Bounding an observable with 2-RDM conditions: 6 electrons in 6 orbitals of the molecule N=CNN=S with its N1–C–N3–N4 dihedral at 0°

The molecule CH₃N₃S (SMILES N=CNN=S, with its heavy atoms numbered from the left), with its N1–C–N3–N4 dihedral at 0°. Bond lengths in Å: N1–C 1.25; C–N3 1.39; C–H7 1.08. We keep 6 electrons in 6 localized RHF/6-31G* orbitals, and freeze the other 40. Filled in the mean field: 1 = σ(C–N3), 2 = σ(C–H7), 3 = π(N1–C). Empty: 4 = π*(N1–C), 5 = σ*(C–H7), 6 = σ*(C–N3).

H = Σ h_pq E_pq + ½ Σ (pq|rs)(E_pq E_rs − δ_qr E_ps), where E_pq = a_p†a_q + b_p†b_q, and a and b annihilate up and down electrons. Our bounds are for this finite model, defined by these rounded integrals, with h_pq = h_qp, (pq|rs) = (qp|rs) = (rs|pq) and all others zero. Repulsion integrals under 10 were replaced by their mean field. All energies are in millihartree.
h11 = −3303, h22 = −2982, h33 = −2405, h44 = −2238, h55 = −2040, h66 = −2204, h12 = −146, h15 = −31, h16 = −219, h25 = −334, h26 = −67, h34 = 321, h56 = −24
(11|11) = 804, (11|22) = 403, (11|33) = 352, (11|44) = 421, (11|55) = 404, (11|66) = 697, (22|22) = 714, (22|33) = 366, (22|44) = 423, (22|55) = 651, (22|66) = 442, (33|33) = 514, (33|44) = 496, (33|55) = 366, (33|66) = 389, (44|44) = 522, (44|55) = 418, (44|66) = 457, (55|55) = 647, (55|66) = 444, (66|66) = 675
(12|12) = 12, (14|14) = 16, (15|15) = 16, (16|16) = 163, (23|23) = 15, (24|24) = 29, (25|25) = 157, (26|26) = 23, (34|34) = 144, (35|35) = 10, (36|36) = 12, (45|45) = 21, (46|46) = 27, (56|56) = 26
(11|12) = 17, (11|15) = −17, (11|16) = −61, (11|25) = 95, (11|26) = 38, (11|34) = −97, (11|56) = 17, (22|12) = 10, (22|15) = 32, (22|16) = 81, (22|25) = 16, (22|34) = −102, (22|56) = 12, (33|16) = 65, (33|25) = 73, (33|34) = 47, (33|56) = −27, (44|16) = 70, (44|25) = 95, (44|56) = −16, (55|15) = 25, (55|16) = 85, (55|34) = −94, (66|12) = 13, (66|15) = −14, (66|16) = −12, (66|25) = 112, (66|26) = 24, (66|34) = −96
(12|15) = 10, (12|16) = 10, (12|25) = 15, (12|26) = 13, (12|56) = 12, (13|14) = −10, (13|46) = −14, (14|24) = 11, (14|36) = −12, (14|46) = 16, (15|16) = 10, (15|26) = 10, (15|56) = 16, (16|25) = 36, (16|34) = −28, (16|56) = −14, (23|24) = −20, (23|35) = 10, (23|45) = −15, (24|35) = −15, (24|45) = 22, (24|46) = 13, (25|26) = 10, (25|34) = −36, (25|56) = −10, (26|56) = 19, (34|56) = −11, (35|45) = −14, (36|46) = −16, (45|46) = 10

We want two-sided bounds on A = s3, the probability that π(N1–C) is singly occupied, in the lowest singlet. Which conditions matter for it? The variational 2-RDM (two-electron reduced density matrix) lower bound, or bootstrap, is a semidefinite program. Its unknowns are the one- and two-body moments (expectation values), and it minimizes ⟨H⟩ under conditions that the true state meets. The moments that it finds, the minimizer, need not be those of any state. They can be taken real, and averaged over spin rotations and the changes of orbitals' signs that leave H unchanged. We start with the sum rules ⟨N⟩ = 6, ⟨E_pq N⟩ = 6⟨E_pq⟩ and ⟨S²⟩ = 0, and with ⟨O†O⟩ ≥ 0 for every O that removes two electrons (the P condition), adds two (Q) or moves one (G). To bound A, we minimize ⟨A⟩ or ⟨−A⟩ instead, with the ceiling ⟨H⟩ ≤ −10973.43, which is just above the energy of CI in the configurations 222000, 220200, 202020, 022002, 211110, 121101, 112011, 221100, 200220, 202200, 020202 and 202011. We build several such CI states with the help of the exact eigenvector, and pick one with a small error. At each step we try further conditions, going on to larger ones, up to a limit, if none gains much. We shortlist them by their results, and from that list keep the cheapest that narrows the range at least nine tenths as much as the best. Tables also give the gain in the energy bound.

For orbital 1, say, α1 = a1†a1, β1 = b1†b1, α1′ = 1 − α1, n1 = E11, m1 = 2 − n1, S1 is its spin, and z1 and s1 project on zero and single occupation. A configuration lists the number of electrons in each orbital. We compare with a trial state, here the lowest singlet eigenvector, at −10974.597. Its main configurations, with their weights rounded down, are 222000 95.3%, 220200 3.0%, 202020 0.69%, 022002 0.46%, 211110 0.16%, 121101 0.07%. Numbers are computed in floating point unless they are called proved. Proved bounds are rounded outwards. Unproved energies and gains can be off by 1 in their last digit, as we round them so that they add up. Working uses the printed numbers, an expectation value given without working uses the unrounded moments, and a 0 may be a small number rounded.

The trial state has ⟨A⟩ = 0.00298. Adding λA to H, made Hermitian, would change its energy by λ⟨A⟩ − ½χλ² to second order, with χ = 0.00597 per hartree. So actual states with a small extra energy g can shift ⟨A⟩ by about √(2χg). P, Q and G bound the energy by −10978.961, which is g = 5.531 below the ceiling, and that suggests a range of ±0.00813. Diagonalizing H + λA for all λ shows that actual singlet states within that g shift it by −0.00298 and +0.01656 at most.

Step 1. The range is 0.00000 to 0.02264, a width of 0.02264. We always look at the end that is further from the trial state's value. Here that is the upper end, the minimizer of ⟨−A⟩. We show a few of the moments, rounded, in units of 10⁻⁴. We mostly pick ones that differ a lot from the trial state's, or that A or a test below depends on.
moment | meaning | trial state | minimizer
m3 | holes in π(N1–C) | 641 | 864
n4 | electrons in π*(N1–C) | 646 | 837
s3 | π(N1–C) singly occupied | 30 | 226
z2 | σ(C–H7) empty | 76 | 98
E43 | an electron from π(N1–C) to π*(N1–C) | −259 | −741
E43m3 | an electron from π(N1–C) to π*(N1–C), times holes in π(N1–C) | 58 | 172
E42E53 | electrons from σ(C–H7) to π*(N1–C) and from π(N1–C) to σ*(C–H7) | 283 | 699
Against the trial state, the minimizer changes the terms of H that move no electrons by +16.32. Among the others, it saves most on moving two electrons from σ(C–H7) and π(N1–C) to π*(N1–C) and σ*(C–H7) (−2.58), then a pair from σ(C–N3) to σ*(C–N3) (−2.38), then a pair from σ(C–H7) to σ*(C–H7) (−2.12).
With K = n4 + n5 + n6 electrons excited, ⟨K(K − 1)⟩/⟨K⟩ would be 1 for double excitations alone. It is 1.04 in the trial state and 1.42 in the minimizer, whose excitations come in larger bunches.

In the first two steps we search separately for broken equations ⟨[H, E_pq]⟩ = 0, and may reserve a numbered test for one of them, even if other kinds of test promise more. To find the other numbered tests, we scan thousands of simple inequalities at the minimizer, and pick a few that it breaks, favouring short ones with a large estimated gain.

(1) An eigenstate's energy doesn't change to first order when π(N1–C) is rotated into π*(N1–C), so ⟨[H, E43]⟩ = 0. We write out the commutator's largest terms, with the moments as plain numbers, and add the others last.
⟨[H, E43]⟩ = ⟨659 E43 − 47 E43² − 270 E43m3 − 47 m3 + 184 m2 − 174 n5 + 23.5 m3n4 + …⟩ = 659(−0.0741) − 47(−0.3476) − 270(0.0172) − 47(0.0864) + 184(0.022) − 174(0.0226) + 23.5(0.1528) + 0.08 ≈ −37.41, which is impossible.

(2) Let T = S1 + S2 + S3, the spin of σ(C–N3), σ(C–H7) and π(N1–C), and X = s3 − s1 − s2. If just 3 is singly occupied, X = 1 and a spin is left over, so T² ≥ ¾. Otherwise X ≤ 0. So T² ≥ ¾X.
⟨T² − ¾X⟩ = ⟨(3/2) s1 + (3/2) s2 + 2 S1·S2 + 2 S1·S3 + 2 S2·S3⟩ = (3/2)(18) + (3/2)(23) + 2(0) + 2(−30) + 2(−30) = −58.5, which is impossible. The trial state gives 15.8.

(3) X = α1′ + α2′ + α3′ − β1′ − β2′ takes integer values, so X(X − 1) ≥ 0.
⟨½X(X − 1)⟩ = ⟨β1′ + β2′ − α1′β1′ + α1′α2′ − β1′α2′ − α1′β2′ + β1′β2′ + α1′α3′ − β1′α3′ − α2′β2′ + α2′α3′ − β2′α3′⟩ = 70 + 110 − 62 + 25 − 25 − 25 + 25 + 23 − 43 − 98 + 29 − 49 = −20, which is impossible. The trial state gives 3.

Erdahl's T1 condition is ⟨O†O + OO†⟩ ≥ 0 for any sum O of products of three annihilators. The three-body terms cancel. T2 is like T1, but for products of a creator followed by two annihilators. Braces limit O to some orbitals. Three sets in braces give the orbitals for each of O's three factors. Doublet or quartet limits O to that spin. We can ask that a few orbitals have a positive reduced density matrix, with only the electron numbers and spins that the other orbitals can complete. Its higher moments are new unknowns, shared with any other condition on those orbitals. The Brillouin conditions are ⟨[H, E_pq]⟩ = 0, which holds in any eigenstate.
A condition's cost is its number of Lagrange multipliers: one for an equation or inequality, and r(r + 1)/2 for each spin block with r rows, which makes 2034 for P, Q and G.
To search for good orbitals for a type of condition, we estimate the gains of many choices for the end that we look at, solve with up to three of the most promising, and list the best for that end. Other candidates may just take the orbitals of a numbered test. In all we solve with 14 conditions, and list 8.
condition | cost | energy gain | least ⟨A⟩ | greatest ⟨A⟩ | width
(3) alone | 1 | 0.000 | 0.00000 | 0.02155 | 0.02155
(1) alone | 1 | 0.000 | 0.00002 | 0.02162 | 0.02160
Brillouin conditions | 15 | 0.000 | 0.00010 | 0.02161 | 0.02151
quartet T2 on {1,2,3} | 45 | 0.044 | 0.00000 | 0.02066 | 0.02066
T1 on {2}{4,5}{2,3,5} | 51 | 0.563 | 0.00000 | 0.01970 | 0.01970
(2) for every choice of orbitals | 60 | 0.000 | 0.00000 | 0.02095 | 0.02095
density matrix of {1,2,3} | 105 | 0.046 | 0.00000 | 0.02056 | 0.02056
T2 on {1,2,3,4}†{5}{2,4} | 172 | 0.340 | 0.00000 | 0.01933 | 0.01933
The Brillouin conditions close 0% of the energy gap, and 5% of the range. We keep T2 on {1,2,3,4}†{5}{2,4}.

Step 2. We look at the upper end, the minimizer of ⟨−A⟩.
moment | meaning | trial state | minimizer
m3 | holes in π(N1–C) | 641 | 848
s3 | π(N1–C) singly occupied | 30 | 193
m1m3 | holes in σ(C–N3) times holes in π(N1–C) | 15 | 121
S1·S3 | spin correlation of σ(C–N3) and π(N1–C) | −6 | −25
E42E53 | electrons from σ(C–H7) to π*(N1–C) and from π(N1–C) to σ*(C–H7) | 283 | 612
⟨K(K − 1)⟩/⟨K⟩ is 1.34, against 1.04 in the trial state.

(4) W = S1·S3 − S1·S4 vanishes unless σ(C–N3) has an unpaired electron. If only orbital 3 has one too, W ≥ −¾, and if only 4 has, W ≥ −¼. If both have, W is 0 in the quartet and ±½√3 in the doublets. So, rounding down, W ≥ −⅞ s1.
⟨⅞ s1 + S1·S3 − S1·S4⟩ = ⅞(17) + (−25) − 11 ≈ −21.1, which is impossible. The trial state gives 6.5.

(5) X = β3′ + α6 − α1′ takes integer values, so X(X − 1) ≥ 0.
⟨½X(X − 1)⟩ = ⟨α1′ − α1′β3′ − α1′α6 + β3′α6⟩ = 69 − 39 − 68 + 19 = −19, which is impossible. The trial state gives 1.9.

We solve with 13 conditions, and list 7.
condition | cost | energy gain | least ⟨A⟩ | greatest ⟨A⟩ | width
Brillouin conditions | 15 | 0.015 | 0.00010 | 0.01775 | 0.01765
T2 on {1,3} | 39 | 0.000 | 0.00000 | 0.01903 | 0.01903
quartet T2 on {1,3,6} | 45 | 0.049 | 0.00000 | 0.01798 | 0.01798
doublet T1 on {4}{1,3}{1,2,3,6} | 78 | 0.122 | 0.00000 | 0.01820 | 0.01820
density matrix of {1,3,6} | 105 | 0.106 | 0.00000 | 0.01764 | 0.01764
density matrix of {1,3,4} | 105 | 0.009 | 0.00000 | 0.01861 | 0.01861
density matrices of {1,2,5} and {1,3,6} | 210 | 0.445 | 0.00000 | 0.01664 | 0.01664
We keep the density matrices of {1,2,5} and {1,3,6}.

Step 3. We look at the upper end, the minimizer of ⟨−A⟩.
moment | meaning | trial state | minimizer
s3 | π(N1–C) singly occupied | 30 | 166
z2 | σ(C–H7) empty | 76 | 94
m2n4 | holes in σ(C–H7) times electrons in π*(N1–C) | 37 | 156
S3·S4 | spin correlation of π(N1–C) and π*(N1–C) | −8 | −82
E42E53 | electrons from σ(C–H7) to π*(N1–C) and from π(N1–C) to σ*(C–H7) | 283 | 578
⟨K(K − 1)⟩/⟨K⟩ is 1.23, against 1.04 in the trial state.

(6) W = S2·S3 − S2·S4 vanishes unless σ(C–H7) has an unpaired electron. If only orbital 3 has one too, W ≥ −¾, and if only 4 has, W ≥ −¼. If both have, W is 0 in the quartet and ±½√3 in the doublets. So, rounding down, W ≥ −⅞ s2.
⟨⅞ s2 + S2·S3 − S2·S4⟩ = ⅞(32) + (−24) − 8 = −4, which is impossible. The trial state gives 6.6.

(7) This tests the amplitude for moving two electrons from σ(C–H7) and π*(N1–C) to π(N1–C) and σ*(C–H7) with the T1 operators u = a2b4a5, v = a2a4b5 and w = a3a5b5, writing (u,v) for ⟨u†v + vu†⟩.
(u,u) = ⟨α2β4α5 + α2′β4′α5′⟩ = ⟨α2′ − α2′β4 − α2′α5 + β4α5⟩ = 110 − 42 − 97 + 35 = 6
(v,v) = ⟨α2α4β5 + α2′α4′β5′⟩ = ⟨α2′ − α2′α4 − α2′β5 + α4β5⟩ = 110 − 36 − 93 + 35 = 16
(w,w) = ⟨α3α5β5 + α3′α5′β5′⟩ = ⟨α3′ − α3′α5 − α3′β5 + α5β5⟩ = 416 − 31 − 26 + 86 = 445
(u,v) = ⟨−a4†b5†b4a5⟩ = −12
(u,w) = ⟨−a3†b5†b4a2⟩ = −87
(v,w) = ⟨a3†a5†a4a2⟩ = 93
For O = 4u − v + w, (O,O) = 16(6) + 16 + 445 − 8(−12) + 8(−87) − 2(93) = −229, which is impossible. The trial state gives 90.

We solve with 26 conditions, and list 10. From a long list like this one we also drop some at random, but never the best of all for that end.
condition | cost | energy gain | least ⟨A⟩ | greatest ⟨A⟩ | width
(7) alone | 1 | 0.646 | 0.00000 | 0.01601 | 0.01601
Brillouin conditions | 15 | 0.018 | 0.00013 | 0.01439 | 0.01426
density matrix of {2,3,4} | 105 | 0.174 | 0.00000 | 0.01648 | 0.01648
(6) for every choice of orbitals | 120 | 0.012 | 0.00000 | 0.01660 | 0.01660
T1 on {2,3,4,5} | 220 | 1.161 | 0.00000 | 0.01474 | 0.01474
density matrices of {1,2,6}, {1,5,6}, {2,3,5} and {2,5,6} | 420 | 0.577 | 0.00000 | 0.01508 | 0.01508
T1 on {2,3,4,5,6} | 875 | 1.489 | 0.00000 | 0.01396 | 0.01396
density matrices of {1,2,5,6} and {2,3,4,5} | 1720 | 2.429 | 0.00001 | 0.01109 | 0.01108
all of T1 | 2695 | 3.062 | 0.00004 | 0.01019 | 0.01015
quartet T2 | 4095 | 2.989 | 0.00031 | 0.01058 | 0.01027
We keep all of T1.

T2′ extends T2 by letting each of its two squares add its own single annihilators, on any of the same orbitals, to O.
For comparison, we add whole conditions to P, Q and G in place of ours.
condition | cost | energy gap | width | width with the Brillouin conditions too
all of T1 | 2695 | 0.518 | 0.01017 | 0.00824
all of T2′ | 30201 | 0.030 | 0.00807 | 0.00650

For the conditions that we kept, the Lagrange multipliers write A and −A as constants plus terms with nonnegative expectation values (sum-of-squares certificates, too long to print). Rounding them and the trial state, checking in exact arithmetic and rounding the result outwards proves 0.00003 ≤ ⟨A⟩ ≤ 0.01019.